Raising a lower bound with batches of operators: 9 electrons in 7 orbitals of the methylthiyl radical with its C–S bond stretched to 3.65 Å

The methylthiyl radical (CH₃S, SMILES C[S]), with its C–S bond stretched from 1.79 to 3.65 Å. Its heavy atoms lie along y. Bond lengths in Å: C–H3 1.09. We keep 9 electrons in 7 atom-centred combinations of ROHF/6-31G* orbitals of the doublet, and freeze the other 16. They are 1 = s(S), 2 = sp(C→H3), 3 = s(H3), 4 = px(S), 5 = p(C→S), 6 = p(S→C), 7 = pz(S).

Let a_p and b_p remove an up and a down electron from orbital p, and E_pq = a_p†a_q + b_p†b_q. Then H = Σ h_pq E_pq + ½ Σ (pq|rs) (E_pq E_rs − δ_qr E_ps) is defined by these rounded integrals, with h_pq = h_qp and (pq|rs) = (qp|rs) = (rs|pq). Any others are set to zero. That can drop small repulsion integrals, apart from their mean field, which we add to h. With that and the rounding, this H is only a model of the active space. Energies are in millihartree.
h11 = −3509, h22 = −2341, h33 = −1968, h44 = −2926, h55 = −2234, h66 = −2913, h77 = −2954, h12 = 2, h13 = −3, h14 = 2, h15 = −1, h16 = −89, h17 = 3, h23 = −434, h24 = 1, h25 = −94, h26 = 6, h27 = 2, h34 = −1, h35 = 18, h36 = −2, h37 = −1, h56 = 24, h67 = 1
(11|11) = 522, (11|22) = 140, (11|33) = 124, (11|44) = 469, (11|55) = 156, (11|66) = 454, (11|77) = 476, (22|22) = 805, (22|33) = 500, (22|44) = 140, (22|55) = 582, (22|66) = 160, (22|77) = 140, (33|33) = 825, (33|44) = 124, (33|55) = 362, (33|66) = 136, (33|77) = 124, (44|44) = 464, (44|55) = 155, (44|66) = 402, (44|77) = 417, (55|55) = 591, (55|66) = 180, (55|77) = 155, (66|66) = 444, (66|77) = 407, (77|77) = 476
(14|14) = 102, (16|16) = 95, (17|17) = 104, (23|23) = 14, (25|25) = 60, (35|35) = 6, (46|46) = 25, (47|47) = 26, (56|56) = 3, (67|67) = 25
(11|16) = −11, (11|25) = 7, (11|35) = 4, (11|56) = −9, (22|15) = −4, (22|16) = 21, (22|23) = 10, (22|25) = 3, (22|26) = −2, (22|27) = 2, (22|35) = −2, (22|56) = −21, (33|13) = −2, (33|14) = −2, (33|15) = −2, (33|16) = 16, (33|17) = −4, (33|23) = 26, (33|25) = −6, (33|35) = −25, (33|36) = −5, (33|56) = −7, (33|67) = −2, (44|16) = 2, (44|25) = 7, (44|35) = 4, (44|56) = −6, (55|15) = −4, (55|16) = 26, (55|23) = −9, (55|25) = 15, (55|26) = −2, (55|35) = 9, (55|56) = −14, (66|16) = 14, (66|25) = 9, (66|35) = 5, (66|56) = −5, (77|16) = 2, (77|25) = 7, (77|35) = 4, (77|56) = −6
(14|46) = 4, (15|16) = −4, (16|25) = 2, (16|56) = 3, (17|67) = 4, (23|35) = −3, (25|26) = −5, (25|35) = 2, (25|56) = 2

E₀ is the lowest energy of this finite-basis H for 9 electrons with total spin 1/2. ⟨H⟩ is linear in the moments γ_pq = ⟨E_pq⟩ and Γ(pq|rs) = ⟨E_pq E_rs⟩ − δ_qr γ_ps, the spin-free one- and two-electron reduced density matrices (RDMs). As H is real, we can take the state to be real, with γ_pq = γ_qp and Γ(pq|rs) = Γ(rs|pq) = Γ(qp|sr). Minimizing ⟨H⟩ over all values of the moments that meet a chosen set of necessary conditions is a semidefinite program, and gives a lower bound (the variational 2-RDM method, or bootstrap).

Our operators are the excitations E_pq, the triplet excitations M_pq = √6 b_p†a_q, the singlet pairs S_pq = b_q a_p + b_p a_q, the triplet pairs T_pq = √6 a_q a_p, the hole pairs S† and T†, and c_p = √2 a_p and c†. The square roots only clear fractions. Averaging a state over all directions of its spin leaves γ and Γ unchanged, so we always do so, for trial states too. Then γ and Γ determine the averages of our operators' products.

The N-representability conditions that we impose are:
- Sum rules, two for the number of electrons and one for the total spin: Σ γ_pp = 9, Σ_r Γ(pq|rr) = 8γ_pq and Σ Γ(pq|qp) = −24.
- Box bounds: 0 ≤ γ_pp ≤ 2, 0 ≤ Γ(pp|qq) ≤ 4, and any other γ is within ±1 and Γ within ±2.
- ⟨A†A⟩ ≥ 0 for each single operator A above.
- The square O†O has ⟨O†O⟩ ≥ 0 for every real combination O of the operators in a chosen basis, so that their moment matrix ⟨A†B⟩ is positive semidefinite. It has a block for each type of operator, and the constant 1 counts as type E. Complete blocks give the P (S, T), Q (S†, T†) and G (E, M) conditions.

This H is small enough to diagonalize, so we do that first. To make a trial state, we take the main kets of the exact lowest state, and optimize and round their amplitudes. This trial state, which we don't normalize, gives an upper bound. In its kets, pq creates the singlet pair a_p†b_q† + a_q†b_p†, pp creates a_p†b_p†, and a lone p creates a_p†.
ψ = 100|11 23 44 56 7⟩ + 91|11 22 44 56 7⟩ + 73|11 33 44 56 7⟩ + 37|11 23 44 67 5⟩ + 34|11 22 44 67 5⟩ + 32|11 22 44 66 7⟩ + 29|11 23 44 66 7⟩ + 28|11 33 44 67 5⟩ + 17|11 33 44 66 7⟩ + 14|11 23 44 55 7⟩ + 13|11 22 44 55 7⟩ − 12|11 22 36 44 7⟩ + 11|11 33 44 55 7⟩ + 9|11 26 33 44 7⟩ − 5|11 22 44 67 3⟩ + 5|11 25 36 44 7⟩ + 4|11 33 44 67 2⟩ − 3|15 23 44 66 7⟩ − 2|15 22 44 66 7⟩ − 2|15 33 44 66 7⟩
Its energy is U ≈ −15731.010. The orbitals hold 2.00, 1.10, 0.90, 2.00, 0.95, 1.04 and 1.00 electrons, each rounded separately. By the gap we mean U minus the lower bound, and by a gain or loss a rise or fall of the lower bound. We also solve with complete blocks beforehand, and use that bound and E₀ to judge our progress and decide when to stop.

We start with these operators in the basis:
Complete blocks: S†, T†
The bound is then −16869.

For a large molecule, one solve for each operator is too slow, so here we add batches of up to 7. A candidate is an operator or small group that would give its block a negative eigenvalue at the minimizer, and its square is that of the lowest eigenvector. In each round we shortlist up to 80 candidates, by cheap estimates that use ψ. Choices are made before rounding, and ties or very near ties are broken arbitrarily. Gains, losses and computed bounds follow from the rounded gaps, so a very small gain or loss shows as zero. Moments, matrix entries, weights and other diagnostics are each rounded from unrounded values, so they can disagree in the last digits, or show as zero when small. Numbers are computed in floating point unless they are called proved. Proved bounds are rounded outwards, and the windows between them come from the printed numbers. By the minimizer we mean the optimal moments, taken near their analytic centre if they aren't unique.

If a square averages to −v at the minimizer, forcing it up to zero should raise the bound by about kv²/2, where k is its stiffness. A new operator often gains more than that, since it allows other squares too. One extra solve gives the stiffness of every square: 1/k = gᵀ(∇²Φ)⁻¹g, where g is the gradient of that average with respect to the independent moments, and Φ = −μ Σ log det is the interior-point solver's barrier, summed over the blocks and scalar inequalities, at the central path's point with μ = gap/200.

Candidates can overlap, if they push the minimizer the same way. With C_ij = g_iᵀ(∇²Φ)⁻¹g_j, the overlap of two is C_ij/√(C_ii C_jj), and a batch's joint estimate is the maximum of w·v − wᵀCw/2 over weights w ≥ 0. We fill batches in several ways: by violation per operator, by estimate per operator, by whatever adds most to the joint estimate per operator, and by estimate within each of the two most promising blocks, if that gives a full batch that is new. To offset the factors √6, we divide the violations in blocks M, T and T† by 3 before comparing them. We then solve again for each batch and keep the best. The gains of single candidates and pairs are shown only for comparison, and the pairs are mostly those with the lowest and highest overlaps.

The dual solution is a certificate: it writes ⟨H⟩ as the bound plus nonnegative terms, such as weighted squares. A term's slack is its value in ψ, so the slacks add up to the gap and show where the bound, or ψ, falls short. In a tight certificate, an operator's square can therefore have a large weight only if the operator nearly annihilates ψ. A certificate's split into squares isn't unique, so squares that we quote in different places can come from different splits.

Round 1. The gap is 1138.
Slack in each block or other part of the certificate, leaving out any that rounds to zero: box bounds 66, single operators 71, S† 375, T† 626.
Terms with most slack, taking at most one from each block: the square of T67† − 0.07 T17† + … with weight 199 has 369; the square of S23† − 0.49 S33† − 0.13 S22† + 0.12 S35† + … with weight 73 has 203.
The off-diagonal moments that lower the minimizer's energy most, relative to ψ, are γ25 = 0.70 (0.05 in ψ; coefficient −188 in ⟨H⟩, counting every term with this moment).
The candidates in any of the batches:
add | lowest eigenvector of the enlarged matrix | eigenvalue −v | eigenvector's square in ψ | k | kv²/2 | gain
E22, E23 | 0.7 E22 − 0.7 E23 | −1.0 | 0.03 | 790 | 395 | 242
E22, E33, E44, E77 | 0.5 E22 − 0.5 E77 + 0.5 E33 − 0.5 E44 | −2.0 | 0.17 | 230 | 460 | 293
E32, E33 | 0.7 E32 − 0.7 E33 | −1.0 | 0.04 | 780 | 390 | 235
S22, S23 | 0.7 S22 − 0.7 S23 | −2.0 | 0.01 | 270 | 540 | 251
S22, S25 | 0.8 S22 − 0.6 S25 | −1.2 | 0.75 | 120 | 86 | 88
S23, S33 | 0.7 S23 − 0.7 S33 | −2.0 | 0.04 | 270 | 540 | 242
T25, T35 | 0.7 T25 − 0.7 T35 | −1.5 | 0.03 | 220 | 248 | 149
Some pairs of them:
one | other | overlap | gain from both
E22, E23 | S22, S23 | 0.95 | 251
E32, E33 | S23, S33 | 0.95 | 242
S22, S25 | S23, S33 | −0.10 | 416
S23, S33 | T25, T35 | −0.09 | 460
The batches:
filled by | candidates | sum of estimates | joint estimate | gain
most violated | S22, S23; E22, E33, E44, E77 | 1000 | 748 | 316
highest estimates | S23, S33; E22, E23; E32, E33 | 1325 | 604 | 322
best joint estimate | S23, S33; T25, T35; S22, S25 | 874 | 1002 | 647
We keep S22, S23, S25, S33, T25 and T35. The operator S23 − 0.9 S22 takes an electron from the antibonding combination of s(H3) and sp(C→H3), φ3 − 0.9φ2 (where φ_p is orbital p), which holds only 0.02 electrons. So its square averages to only 0.036 in ψ, against 1.2 for S23 alone. The new certificate has S23 in the square of S23 − 0.69 S33 − 0.65 S22 + 0.12 S25, with weight 84.

Round 2. The gap is 491.
Slack by part: single operators 35, S 15, S† 157, T 19, T† 265.
Terms with most slack: the square of T67† − 0.09 T17† + 0.06 T57† + … with weight 128 has 229; the square of S25† − 0.32 S35† − 0.12 S55† + 0.11 S22† + … with weight 142 has 117.
The candidates in any of the batches:
add | eigenvector | −v | in ψ | k | kv²/2 | gain
E22, E33, E66 | 0.7 E66 − 0.6 E33 − 0.3 E22 | −0.91 | 0.086 | 110 | 46 | 11
E22, E33, E66, E77 | 0.6 E66 − 0.5 E33 − 0.5 E22 + 0.4 E77 | −1.2 | 0.03 | 96 | 69 | 30
E35, E36 | 0.7 E36 − 0.7 E35 | −0.83 | 0.30 | 47 | 16 | 11
E55, E77 | 0.7 E55 − 0.7 E77 | −1.0 | 0.04 | 87 | 44 | 4
S26 | 0.6 S26 + 0.5 S23 − 0.4 S25 − 0.4 S33 + … | −0.62 | 0.20 | 12 | 2 | 5
S27 | 0.6 S23 − 0.5 S27 − 0.5 S22 − 0.3 S33 + … | −1.0 | 0.19 | 8.6 | 4 | 1
S35 | 0.7 S35 − 0.6 S25 + 0.3 S33 − 0.1 S23 + … | −0.84 | 0.008 | 130 | 46 | 55
S36 | 0.6 S23 + 0.5 S36 − 0.5 S33 − 0.3 S22 + … | −0.70 | 0.15 | 10 | 2 | 2
S55 | 0.7 S55 − 0.5 S23 + 0.4 S33 + 0.3 S22 + … | −0.23 | 0.032 | 71 | 2 | 2
S56 | 0.6 S23 + 0.6 S56 − 0.4 S33 − 0.4 S22 + … | −1.0 | 0.53 | 11 | 6 | 3
S57 | 0.6 S23 − 0.6 S57 − 0.4 S33 − 0.4 S22 + … | −0.79 | 0.37 | 5.6 | 2 | 0
T36 | 0.8 T25 − 0.5 T35 − 0.4 T36 | −0.68 | 0.27 | 100 | 23 | 20
T57 | 0.7 T25 − 0.6 T35 + 0.4 T57 | −0.90 | 0.19 | 11 | 4 | 0
Some pairs of them:
one | other | overlap | gain from both
E22, E33, E66, E77 | S35 | −0.30 | 139
E35, E36 | T36 | 0.67 | 20
S27 | T57 | 0.57 | 1
S56 | T57 | 0.00 | 3
The batches:
filled by | candidates | sum of estimates | joint estimate | gain
most violated | S27; S56; S35; S57; S36; S26; T57 | 66 | 58 | 60
highest estimates | S35; T36; E55, E77; E22, E33, E66 | 159 | 139 | 242
best joint estimate | S35; E22, E33, E66, E77; T36; S27 | 142 | 175 | 142
block E only | E55, E77; E22, E33, E66; E35, E36 | 106 | 74 | 142
block S only | S35; S56; S27; S36; S26; S55; S57 | 64 | 57 | 64
We keep E22, E33, E55, E66, E77, S35 and T36. The sum E22 + E33 counts the electrons in sp(C→H3) and s(H3) together, and that number fluctuates much less than its parts: its variance is 0.0063 in ψ, against 0.41 for E22 alone. The new certificate has E22 in the square of E77 − 0.95 E55 − 0.94 E33 − 0.91 E22 + …, with weight 52.

Round 3. The gap is 248.5.
Off the diagonal, the energy is lowered most by Γ(17|71) = −1.58 (−1.00 in ψ; coefficient 104 in ⟨H⟩), Γ(16|61) = −1.43 (−1.04 in ψ; coefficient 95 in ⟨H⟩), γ25 = 0.12 (0.05 in ψ; coefficient −188 in ⟨H⟩) and Γ(67|76) = −1.44 (−0.95 in ψ; coefficient 25 in ⟨H⟩).
The candidates in any of the batches:
add | eigenvector | −v | in ψ | k | kv²/2 | gain
1 | 0.5 E55 + 0.4 E22 + 0.2 E33 − 0.7 + … | −0.14 | 0.10 | 12000 | 118 | 130.3
E11 | 0.6 E55 − 0.6 E11 + 0.5 E22 + 0.2 E33 + … | −0.23 | 0.079 | 1700 | 45 | 57.0
E23 | 0.6 E55 − 0.6 E33 − 0.4 E23 + 0.2 E22 + … | −0.12 | 0.064 | 430 | 3.1 | 4.7
E24 | 0.8 E24 − 0.5 E55 + 0.3 E77 + 0.2 E66 + … | −0.41 | 0.59 | 23 | 1.9 | 1.8
E42 | 0.7 E42 − 0.4 E55 + 0.4 E77 + 0.3 E66 + … | −0.48 | 0.067 | 32 | 3.7 | 1.9
E43 | 0.6 E55 − 0.5 E77 + 0.4 E43 − 0.3 E66 + … | −0.31 | 0.13 | 32 | 1.5 | 1.9
E44 | 0.7 E44 − 0.6 E22 − 0.4 E55 + 0.2 E66 + … | −1.1 | 0.44 | 190 | 115 | 130.7
E56 | 0.8 E55 − 0.4 E56 + 0.3 E22 − 0.3 E66 + … | −0.34 | 0.38 | 240 | 14 | 20.4
M42, M43 | 0.8 M42 − 0.6 M43 | −1.6 | 0 | 8.4 | 11 | 1.1
S24 | 0.7 S33 − 0.5 S24 − 0.4 S23 − 0.2 S22 + … | −0.60 | 0.30 | 4.9 | 0.9 | 1.3
S26 | 0.7 S25 − 0.5 S26 + 0.3 S33 − 0.3 S35 + … | −0.34 | 0.14 | 35 | 2.0 | 2.2
S27 | 0.6 S22 + 0.5 S27 − 0.4 S23 − 0.3 S35 + … | −0.50 | 0.18 | 13 | 1.6 | 1.7
S34 | 0.7 S22 − 0.5 S23 + 0.5 S34 − 0.1 S33 + … | −0.56 | 0.23 | 7.8 | 1.2 | 1.3
S34, S44, S47 | 0.7 S44 − 0.5 S34 + 0.3 S47 − 0.3 S22 + … | −1.2 | 2.1 | 7.5 | 5.4 | 2.0
S36 | 0.6 S25 + 0.6 S33 − 0.4 S36 − 0.3 S35 + … | −0.31 | 0.061 | 80 | 3.8 | 8.0
S55 | 0.7 S55 − 0.4 S25 − 0.3 S23 + 0.3 S35 + … | −0.45 | 0.041 | 53 | 5.4 | 6.2
S55, S56 | 0.5 S55 − 0.5 S56 − 0.4 S23 + 0.3 S33 + … | −1.4 | 0.30 | 16 | 16 | 18.2
S56 | 0.6 S23 + 0.5 S56 − 0.4 S33 − 0.4 S22 + … | −0.87 | 0.48 | 10 | 3.8 | 3.0
T23 | 0.8 T23 + 0.4 T35 − 0.3 T36 − 0.2 T25 | −0.34 | 0.071 | 29 | 1.7 | 3.1
Some pairs of them:
one | other | overlap | gain from both
E23 | E56 | 0.43 | 23.6
E24 | E42 | 0.87 | 1.9
E24 | E43 | 0.82 | 2.0
E44 | S55 | −0.24 | 146.6
The batches:
filled by | candidates | sum of estimates | joint estimate | gain
most violated | E44; S56; S24; S34; S27; E42; S55 | 131.6 | 152 | 172.2
highest estimates | E44; 1; E11; E56; S55, S56; S36 | 311.8 | 185 | 184.0
best joint estimate | E44; 1; S55; T23; M42, M43; E43 | 252.6 | 193 | 157.2
block E only | E44; 1; E11; E56; E42; E23; E24 | 300.7 | 149 | 152.6
block S only | S55, S56; S36; S26; S34, S44, S47 | 27.2 | 30 | 29.8
We keep the constant, E11, E44, E56, S36, S55 and S56.

Round 4. The gap is 64.5.
Terms with most slack: the square of E22 + 0.82 E55 + 0.73 E33 − 2.75 + … with weight 236 has 16; the square of T25† − 0.61 T23† + 0.47 T35† + 0.31 T26† + … with weight 21 has 8.
The candidates in any of the batches:
add | eigenvector | −v | in ψ | k | kv²/2 | gain
E15 | 0.7 E15 − 0.4 E22 + 0.4 E77 − 0.3 E55 + … | −0.11 | 0.032 | 250 | 1.5 | 2.9
E16 | 0.7 E16 − 0.4 E77 + 0.4 E22 + 0.3 E55 + … | −0.13 | 0.040 | 530 | 4.5 | 3.7
E23 | 0.6 E22 − 0.5 E23 + 0.5 E55 − 0.3 E77 + … | −0.082 | 0.040 | 420 | 1.4 | 5.4
E27 | 0.7 E27 + 0.4 E22 − 0.4 E66 + 0.4 E33 + … | −0.54 | 0.36 | 9.0 | 1.3 | 1.6
E32 | 0.6 E55 + 0.5 E22 + 0.4 E32 − 0.3 E33 + … | −0.066 | 0.062 | 870 | 1.9 | 6.0
E65 | 0.8 E66 − 0.4 E65 − 0.3 E55 − 0.2 E22 + … | −0.31 | 0.13 | 44 | 2.1 | 14.8
E72 | 0.7 E72 + 0.4 E77 − 0.4 E55 − 0.3 E66 + … | −0.60 | 0.42 | 13 | 2.3 | 2.4
E72, E73 | 0.6 E72 − 0.6 E73 + 0.4 E77 − 0.3 E55 + … | −1.2 | 0.26 | 4.5 | 3.2 | 2.7
E73 | 0.7 E73 + 0.5 E55 − 0.4 E77 − 0.3 E56 + … | −0.59 | 0.36 | 8.7 | 1.5 | 2.1
M22, M33 | 0.7 M22 + 0.7 M33 | −0.047 | 0.015 | 700 | 0.8 | 0.8
S15 | S55 − 0.2 S56 − 0.1 S15 + 0.04 S35 + … | −0.014 | 0.022 | 1300 | 0.1 | 0.5
S26 | 0.6 S26 − 0.6 S25 + 0.4 S22 − 0.4 S33 + … | −0.42 | 0.16 | 43 | 3.8 | 3.8
S27 | 0.6 S27 + 0.5 S22 − 0.4 S33 − 0.3 S35 + … | −0.73 | 0.23 | 9.2 | 2.5 | 3.4
S37 | 0.6 S37 − 0.5 S33 + 0.3 S22 + 0.3 S35 + … | −0.46 | 0.19 | 6.9 | 0.7 | 1.7
S37, S77 | 0.7 S37 − 0.5 S77 − 0.3 S33 + 0.3 S35 + … | −0.81 | 0.23 | 4.7 | 1.5 | 1.7
S57 | 0.6 S57 + 0.6 S25 − 0.5 S35 + 0.1 S56 + … | −0.34 | 0.53 | 3.5 | 0.2 | 0.2
S66 | 0.8 S66 − 0.5 S56 + 0.2 S55 − 0.2 S36 + … | −0.73 | 0.059 | 8.0 | 2.1 | 2.5
T23 | 0.7 T23 − 0.5 T36 + 0.5 T35 + … | −0.73 | 0.33 | 13 | 3.5 | 5.8
T26 | 0.6 T36 − 0.6 T26 + 0.4 T35 − 0.4 T25 | −0.64 | 0.037 | 13 | 2.7 | 4.2
T67 | 0.6 T35 − 0.6 T25 + 0.5 T67 + 0.09 T36 | −1.3 | 0.58 | 2.3 | 1.9 | 2.0
Some pairs of them:
one | other | overlap | gain from both
E15 | S15 | −0.29 | 3.3
E65 | S66 | 0.90 | 15.1
E72 | E73 | 0.84 | 2.7
S37, S77 | S57 | 0.04 | 2.0
The batches:
filled by | candidates | sum of estimates | joint estimate | gain
most violated | S66; S27; E72, E73; E27; S37; T67 | 11.7 | 6.0 | 6.7
highest estimates | E16; S26; T23; T26; S27; E72; S66 | 21.4 | 13 | 19.3
best joint estimate | E16; S26; T26; E32; S27; M22, M33 | 16.2 | 18 | 23.1
block E only | E16; E72; E65; E32; E15; E73; E23 | 15.2 | 8.7 | 29.3
block S only | S26; S27; S66; S37, S77; S57; S15 | 10.2 | 7.8 | 10.1
We keep E15, E16, E23, E32, E65, E72 and E73. The new certificate has E32 in the square of E22 + 0.75 E55 + 0.26 E32 − 1.53 + …, with weight 100.

Round 5. The gap is 35.2.
Slack by part: single operators 2.6, E 4.2, S 6.8, S† 10.8, T 1.5, T† 9.3.
The candidates in any of the batches:
add | eigenvector | −v | in ψ | k | kv²/2 | gain
E36 | 0.6 E55 + 0.5 E22 − 0.5 E66 + 0.09 E36 + … | −0.0063 | 0.014 | 730 | <0.1 | 0.0
E42 | 0.8 E42 − 0.4 E55 + 0.3 E73 + 0.2 E44 + … | −0.47 | 0.11 | 4.9 | 0.5 | 0.6
E43 | 0.8 E43 + 0.4 E55 + 0.2 E72 − 0.2 E73 + … | −0.57 | 0.080 | 3.7 | 0.6 | 0.7
E46 | 0.7 E46 + 0.3 E33 + 0.3 E73 − 0.3 E55 + … | −0.46 | 0.024 | 2.1 | 0.2 | 0.1
E67 | 0.7 E67 − 0.4 E33 + 0.4 E55 + 0.3 E32 + … | −0.66 | 0.081 | 3.1 | 0.7 | 0.6
E75 | 0.7 E75 + 0.5 E33 − 0.3 E32 − 0.2 E66 + … | −0.48 | 0.59 | 2.6 | 0.3 | 0.6
E76 | 0.7 E76 − 0.4 E33 + 0.4 E55 + 0.3 E32 + … | −0.79 | 0.094 | 3.3 | 1.0 | 0.8
M22, M33 | 0.7 M22 + 0.7 M33 | −0.070 | 0.015 | 880 | 2.2 | 2.2
S24 | 0.7 S22 + 0.5 S24 − 0.4 S33 − 0.3 S35 + … | −0.29 | 0.25 | 8.3 | 0.3 | 0.7
S26 | 0.6 S25 − 0.5 S26 + 0.5 S33 − 0.4 S22 + … | −0.46 | 0.090 | 43 | 4.5 | 4.5
S27 | 0.6 S35 − 0.4 S27 − 0.4 S22 − 0.3 S25 + … | −0.26 | 0.14 | 3.7 | 0.1 | 0.6
S34 | 0.7 S33 − 0.5 S34 − 0.3 S22 + 0.2 S25 + … | −0.29 | 0.25 | 6.3 | 0.3 | 0.7
S57 | 0.7 S55 − 0.6 S57 − 0.3 S56 + 0.2 S35 + … | −0.66 | 0.49 | 2.4 | 0.5 | 0.5
S57, S66, S67 | 0.5 S57 − 0.4 S66 − 0.4 S55 + 0.4 S56 + … | −1.0 | 0.29 | 3.1 | 1.6 | 1.1
T23 | 0.8 T23 + 0.5 T35 − 0.4 T36 − 0.04 T25 | −0.62 | 0.20 | 19 | 3.7 | 13.1
T24 | 0.8 T35 − 0.5 T25 + 0.3 T24 − 0.2 T36 | −0.18 | 0.28 | 3.1 | 0.1 | 0.1
T26, T56 | 0.6 T56 + 0.6 T36 − 0.5 T26 + 0.2 T35 + … | −1.2 | 0.10 | 2.8 | 2.0 | 1.9
T34 | 0.7 T35 − 0.6 T25 − 0.3 T34 − 0.1 T36 | −0.16 | 0.20 | 3.1 | <0.1 | 0.0
T37 | 0.7 T35 − 0.6 T25 + 0.2 T37 − 0.08 T36 | −0.063 | 0.074 | 10 | <0.1 | 0.0
T46 | 0.7 T35 − 0.6 T25 − 0.3 T46 + 0.03 T36 | −0.25 | 0.26 | 1.9 | 0.1 | 0.1
Some pairs of them:
one | other | overlap | gain from both
E42 | E43 | 0.93 | 0.7
E46 | T37 | 0.01 | 0.1
E67 | E76 | 0.99 | 0.9
S27 | T37 | −0.47 | 0.6
The batches:
filled by | candidates | sum of estimates | joint estimate | gain
most violated | E76; E67; S57; E43; E75; E42; E46 | 3.8 | 1.8 | 3.1
highest estimates | S26; T23; M22, M33; E76; T26, T56 | 13.4 | 11 | 18.7
best joint estimate | S26; T23; E76; M22, M33; E43; E36 | 12.0 | 11 | 17.6
block S only | S26; S57, S66, S67; S24; S34; S27 | 6.8 | 6.4 | 7.3
block T only | T23; T26, T56; T46; T24; T34; T37 | 5.9 | 4.3 | 16.3
We keep E76, M22, M33, S26, T23, T26 and T56.

Round 6. The gap is 16.51.
Slack by part: single operators 0.4, E 1.2, M 0.4, S 2.3, S† 5.4, T 1.4, T† 5.4.
The candidates in any of the batches:
add | eigenvector | −v | in ψ | k | kv²/2 | gain
E24 | 0.6 E24 + 0.4 E33 + 0.4 E22 − 0.3 E55 + … | −0.45 | 0.39 | 5.2 | 0.53 | 0.67
E34 | 0.6 E34 − 0.4 E33 − 0.3 E22 + 0.3 E55 + … | −0.47 | 0.44 | 4.1 | 0.45 | 0.66
E42 | 0.7 E42 − 0.4 E55 + 0.4 E44 + 0.3 E77 + … | −0.48 | 0.20 | 7.0 | 0.81 | 1.04
E43 | 0.8 E43 − 0.3 E44 + 0.3 E55 + 0.3 E66 + … | −0.59 | 0.23 | 4.9 | 0.85 | 1.07
E67 | 0.5 E33 − 0.5 E22 + 0.5 E23 − 0.3 E67 + … | −0.046 | 0.0050 | 86 | 0.09 | 0.19
M24 | 0.7 M33 + 0.6 M22 + 0.4 M24 | −0.33 | 0.35 | 3.0 | 0.16 | 0.25
M25 | 0.7 M22 + 0.7 M33 − 0.08 M25 | −0.010 | 0.0058 | 7000 | 0.35 | 0.36
M32 | 0.8 M22 + 0.5 M32 + 0.3 M33 | −0.0091 | 0.0074 | 4500 | 0.19 | 0.29
M35 | 0.7 M22 + 0.7 M33 + 0.09 M35 | −0.012 | 0.0065 | 7100 | 0.51 | 0.46
M72, M73 | 0.7 M73 − 0.7 M72 + 0.2 M22 + 0.08 M33 | −1.0 | 0.06 | 2.8 | 1.4 | 0.42
M77 | 0.6 M33 + 0.6 M22 + 0.6 M77 | −0.95 | 0.94 | 1.7 | 0.77 | 0.48
S24 | 0.6 S22 − 0.6 S33 + 0.5 S24 − 0.1 S23 + … | −0.42 | 0.32 | 14 | 1.2 | 1.11
S34 | 0.6 S33 − 0.6 S34 − 0.5 S22 − 0.09 S36 + … | −0.40 | 0.28 | 13 | 1.0 | 1.05
S46 | 0.6 S36 − 0.6 S46 − 0.5 S26 + 0.04 S25 + … | −0.42 | 0.38 | 9.2 | 0.81 | 0.78
S66 | 0.6 S66 + 0.3 S36 − 0.3 S26 + 0.3 S35 + … | −0.23 | 0.016 | 8.4 | 0.22 | 0.29
T24 | 0.9 T23 − 0.4 T24 − 0.1 T36 + 0.1 T35 + … | −0.68 | 0.60 | 3.2 | 0.74 | 1.29
T27, T37, T47 | 0.7 T37 − 0.6 T27 − 0.4 T47 − 0.09 T36 + … | −1.7 | 0.44 | 1.6 | 2.3 | 2.02
T34 | 0.9 T23 − 0.4 T34 + 0.09 T35 + 0.03 T25 + … | −0.64 | 0.53 | 4.3 | 0.88 | 1.28
T45 | 0.7 T36 − 0.6 T26 − 0.4 T45 + 0.1 T56 + … | −0.44 | 0.44 | 1.1 | 0.11 | 0.17
T46 | 0.7 T35 − 0.6 T25 − 0.4 T46 − 0.1 T26 + … | −0.40 | 0.41 | 1.0 | 0.08 | 0.17
Some pairs of them:
one | other | overlap | gain from both
E24 | E34 | 0.92 | 0.86
E34 | M24 | −0.45 | 1.22
M25 | M35 | 0.95 | 0.50
M35 | T27, T37, T47 | −0.02 | 2.50
The batches:
filled by | candidates | sum of estimates | joint estimate | gain
most violated | E43; E42; E34; E24; S24; S46; S34 | 5.65 | 1.6 | 1.42
highest estimates | S24; S34; T34; E43; E42; S46; M77 | 6.32 | 2.1 | 1.99
best joint estimate | S24; M72, M73; M35; T34; S66; E67 | 4.30 | 3.9 | 2.91
block M only | M77; M72, M73; M35; M25; M32; M24 | 3.38 | 2.8 | 1.70
block T only | T34; T27, T37, T47; T24; T45; T46 | 4.11 | 2.6 | 2.46
We keep E67, M35, M72, M73, S24, S66 and T34.

Round 7. The gap is 13.60.
Terms with most slack: the square of T56† − 0.25 T15† + 0.17 T25† + 0.15 T35† + … with weight 9.0 has 2.4; the square of S25 − 0.68 S35 + 0.29 S55 + 0.2 S36 + … with weight 38 has 2.0; the square of S25† + 0.69 S23† + 0.6 S11† + 0.6 S35† + … with weight 29 has 1.6.
The candidates in any of the batches:
add | eigenvector | −v | in ψ | k | kv²/2 | gain
E17 | 0.7 E17 − 0.5 E33 + 0.4 E55 + 0.2 E32 + … | −0.038 | 0.0094 | 140 | 0.10 | 0.19
E25 | 0.8 E76 − 0.6 E25 + 0.07 E67 − 0.05 E73 + … | −0.43 | 0.21 | 1.6 | 0.15 | 0.24
E25, E75 | 0.7 E76 − 0.5 E25 − 0.5 E75 − 0.2 E73 + … | −0.78 | 0.22 | 1.6 | 0.49 | 0.56
E26 | 0.7 E22 − 0.3 E44 + 0.3 E55 − 0.07 E26 + … | −0.0026 | 0.0044 | 16000 | 0.05 | 0.20
E27 | 0.7 E22 − 0.5 E23 + 0.3 E32 + 0.2 E27 + … | −0.034 | 0.031 | 240 | 0.14 | 0.27
E37 | 0.6 E22 − 0.4 E23 − 0.4 E33 − 0.2 E37 + … | −0.031 | 0.028 | 230 | 0.11 | 0.23
E43 | 0.7 E43 + 0.4 E73 − 0.4 E72 + 0.2 E55 + … | −0.32 | 0.018 | 0.80 | 0.04 | 0.04
E46 | 0.7 E46 − 0.6 E76 + 0.2 E33 + 0.2 E22 + … | −0.31 | 0.038 | 1.5 | 0.07 | 0.04
E47 | 0.7 E47 + 0.4 E66 − 0.4 E33 − 0.3 E22 + … | −0.41 | 0.021 | 0.54 | 0.05 | 0.03
E52, E53 | 0.5 E67 − 0.5 E52 + 0.5 E53 − 0.3 E73 + … | −1.0 | 0.03 | 0.55 | 0.28 | 0.33
E75 | 0.6 E76 − 0.5 E75 − 0.4 E73 + 0.2 E72 + … | −0.42 | 0.17 | 2.6 | 0.23 | 0.33
M15 | 0.7 M15 + 0.5 M73 − 0.5 M72 + 0.2 M22 + … | −0.061 | 0.038 | 18 | 0.03 | 0.04
M23 | 0.6 M23 − 0.5 M73 + 0.5 M72 + 0.3 M33 + … | −0.027 | 0.035 | 56 | 0.02 | 0.05
M27 | 0.7 M33 + 0.6 M22 − 0.2 M73 + 0.1 M27 + … | −0.014 | 0.029 | 330 | 0.03 | 0.12
M55 | 0.7 M73 − 0.6 M72 + 0.4 M55 + 0.07 M22 + … | −0.47 | 0.41 | 0.62 | 0.07 | 0.13
M57 | 0.7 M33 + 0.6 M22 + 0.4 M57 + 0.08 M35 + … | −0.28 | 0.13 | 0.48 | 0.02 | 0.01
M65 | 0.7 M65 − 0.5 M73 + 0.5 M72 + 0.05 M33 + … | −1.6 | 0.20 | 0.19 | 0.24 | 0.04
M75 | 0.6 M33 + 0.5 M75 + 0.5 M22 − 0.2 M73 + … | −0.50 | 0.27 | 0.34 | 0.04 | 0.01
S27 | 0.5 S27 − 0.4 S25 + 0.4 S35 − 0.3 S23 + … | −0.25 | 0.13 | 2.6 | 0.08 | 0.33
S57 | 0.6 S57 + 0.5 S36 − 0.4 S26 + 0.4 S25 + … | −0.74 | 0.38 | 0.74 | 0.20 | 0.10
Some pairs of them:
one | other | overlap | gain from both
E25 | M65 | 0.96 | 0.24
E46 | S57 | −0.01 | 0.14
M27 | M57 | −0.13 | 0.16
M57 | M75 | 0.94 | 0.06
The batches:
filled by | candidates | sum of estimates | joint estimate | gain
most violated | S57; M65; E52, E53; E25; E75; E47 | 1.15 | 0.57 | 0.91
highest estimates | M65; E25, E75; S57; E27; E52, E53 | 1.35 | 0.61 | 1.22
best joint estimate | M65; E75; E27; E46; S27; E26; E43 | 0.85 | 0.75 | 1.03
block E only | E25, E75; E27; E52, E53; E37; E17 | 1.12 | 0.61 | 1.31
block M only | M65; M55; M75; M15; M27; M23; M57 | 0.45 | 0.32 | 1.37
We keep M15, M23, M27, M55, M57, M65 and M75. The new certificate has M55 in the square of M23 + 0.5 M33 − 0.21 M22 + 0.09 M55 + …, with weight 55, and its cross terms with M55 supply −10 of the coefficient −18 of Γ(23|55) in ⟨H⟩.

Round 8. The gap is 12.23.
Slack by part: E 1.1, M 1.4, S 1.2, S† 4.1, T 1.1, T† 3.3.
The candidates in any of the batches:
add | eigenvector | −v | in ψ | k | kv²/2 | gain
E17 | 0.7 E17 − 0.5 E33 + 0.4 E55 + 0.2 E66 + … | −0.025 | 0.0072 | 180 | 0.06 | 0.09
E26 | 0.7 E22 + 0.4 E55 − 0.3 E23 − 0.09 E26 + … | −0.0037 | 0.0062 | 9000 | 0.06 | 0.22
E27 | 0.8 E22 − 0.3 E66 − 0.3 E23 + 0.1 E27 + … | −0.0085 | 0.011 | 1400 | 0.05 | 0.11
E42 | 0.7 E42 − 0.5 E76 − 0.3 E73 − 0.2 E55 + … | −0.17 | 0.030 | 1.1 | 0.02 | 0.02
E43 | 0.7 E43 + 0.4 E76 + 0.3 E55 − 0.3 E72 + … | −0.23 | 0.024 | 0.89 | 0.02 | 0.03
E46 | 0.8 E46 − 0.5 E76 + 0.2 E33 − 0.2 E77 + … | −0.18 | 0.028 | 1.5 | 0.02 | 0.03
E47 | 0.7 E47 − 0.4 E33 + 0.3 E66 − 0.3 E22 + … | −0.30 | 0.019 | 0.52 | 0.02 | 0.02
E71 | 0.7 E33 + 0.4 E23 − 0.4 E32 − 0.06 E71 + … | −0.0029 | 0.0051 | 8400 | 0.04 | 0.13
E75 | 0.8 E76 − 0.5 E75 − 0.2 E73 + 0.08 E72 + … | −0.31 | 0.14 | 5.6 | 0.27 | 0.31
M12 | 0.7 M12 − 0.5 M65 − 0.3 M73 + 0.3 M72 + … | −0.026 | 0.091 | 48 | 0.02 | 0.03
M16 | 0.7 M16 − 0.5 M23 − 0.3 M73 + 0.3 M72 + … | −0.021 | 0.025 | 93 | 0.02 | 0.08
M25 | 0.7 M65 + 0.5 M25 + 0.5 M35 + 0.1 M55 + … | −0.087 | 0.16 | 24 | 0.09 | 0.15
M32 | 0.6 M32 + 0.4 M65 − 0.4 M33 + 0.3 M73 + … | −0.057 | 0.063 | 91 | 0.15 | 0.61
M56 | 0.6 M56 − 0.5 M73 + 0.4 M72 + 0.3 M23 + … | −0.10 | 0.16 | 2.9 | 0.01 | 0.10
M66 | 0.5 M55 + 0.5 M66 + 0.4 M73 − 0.4 M72 + … | −0.26 | 0.30 | 3.6 | 0.12 | 0.47
M77 | 0.9 M65 + 0.2 M77 + 0.2 M55 + 0.07 M33 + … | −0.17 | 0.25 | 24 | 0.35 | 0.29
S15 | 0.9 S55 + 0.2 S25 − 0.2 S56 − 0.05 S15 + … | −0.0026 | 0.0085 | 11000 | 0.04 | 0.10
S27, S37 | 0.5 S37 − 0.5 S36 − 0.5 S27 + 0.5 S26 + … | −0.31 | 0.020 | 0.47 | 0.02 | 0.18
Some pairs of them:
one | other | overlap | gain from both
E17 | E27 | −0.01 | 0.21
E42 | E43 | 0.93 | 0.05
E46 | E47 | 0.66 | 0.04
M12 | S27, S37 | −0.16 | 0.23
The batches:
filled by | candidates | sum of estimates | joint estimate | gain
most violated | E75; E47; E43; E46; E42; S27, S37 | 0.37 | 0.33 | 0.71
highest estimates | M77; E75; M32; M66; M25; E26; E17 | 1.10 | 0.75 | 1.86
best joint estimate | M77; M32; M25; E75; M66; E17; S15 | 1.08 | 0.78 | 1.81
block M only | M77; M32; M66; M25; M16; M12; M56 | 0.76 | 0.62 | 1.73
block E only | E75; E26; E17; E27; E71; E46; E43 | 0.52 | 0.45 | 0.88
We keep E17, E26, E75, M25, M32, M66 and M77. To see why E76 and E75 go together, note that E76|11 23 44 66 7⟩ = E75|11 23 44 56 7⟩. These kets have amplitudes 29 and 100 in ψ, so they cancel in E76 − 0.29 E75. Its square averages to 0.033 in ψ, against 0.093 for E76 alone. The new certificate has E75 in the square of E55 + 0.96 E76 − 0.31 E75 − 2.98 + …, with weight 1.5.

With 55 operators added, the bound is −15741.38 and the gap is 10.37. We stop here to keep the program small.

To judge what completing one block would gain, we can add up kv²/2 over the negative eigenvectors that it would have at the last minimizer:
block | lowest eigenvalue | Σ kv²/2 | gain
E | −0.61 | 0.40 | 3.00
M | −1.2 | 0.47 | 1.63
S | −0.33 | 0.08 | 0.44
T | −0.93 | 0.14 | 0.44
Completing every block, which gives all of P, Q and G, would leave a gap of 6.84. Adding the T1 and T2 conditions as well, ⟨O†O + OO†⟩ ≥ 0 for every cubic O, would leave 1.339.

Call an orbital full if it holds over 1.5 electrons in ψ, empty if under 0.5, and otherwise half-full. This is what the bound loses when a whole class of operators is taken out of the basis, leaving aside the constant and any linear operators:
block | takes electrons from | puts them into | operators | loss
E | full | full | 2 | 0.24
E | half-full | full | 3 | 2.84
E | half-full | half-full | 15 | 414
M | half-full | full | 1 | 0.01
M | half-full | half-full | 15 | 3.97
S | half-full, half-full | – | 10 | 27.8
S | full, half-full | – | 1 | 0.03
S† | – | full, full | 3 | 743
S† | – | full, half-full | 10 | 60.3
S† | – | half-full, half-full | 15 | 581
T | half-full, half-full | – | 6 | 1.09
T | full, half-full | – | 1 | 0.12
T† | – | full, half-full | 10 | 41.0
T† | – | full, full | 1 | 2.08
T† | – | half-full, half-full | 10 | 33.5

The sum-of-squares certificate for the conditions that we chose, rounded to rational numbers and verified in exact arithmetic, proves E₀ ≥ −15741.38. These are some of its main squares:
weight | operator | slack
491 | E22 + 0.61 E55 + 0.52 E33 − 2.38 + … | 0.8
229 | E33 + 0.45 E23 − 0.38 E32 − 1.65 + … | 0.3
83 | S33 − 0.52 S23 − 0.21 S22 + 0.11 S25 + … | 0.3
64 | S23† + 0.8 S33† + 0.38 S22† − 0.16 S35† + … | 0.7
43 | M33 − 0.59 M32 + 0.49 M23 − 0.18 M65 + … | 1.1
30 | M22 + 0.61 M32 − 0.59 M23 − 0.2 M65 + … | 0.6
The operator E33 − 0.9 E32 takes an electron from the antibonding combination of s(H3) and sp(C→H3), φ3 − 0.9φ2, which holds only 0.02 electrons. So its square averages to only 0.052 in ψ, against 1.2 for E33 alone.

With the trial state, we have proved −15741.38 ≤ E₀ ≤ −15731.01, a window of 10.37. Our earlier diagonalization gave E₀ ≈ −15732.19, so the lower bound is off by 9.19 and the upper by 1.18.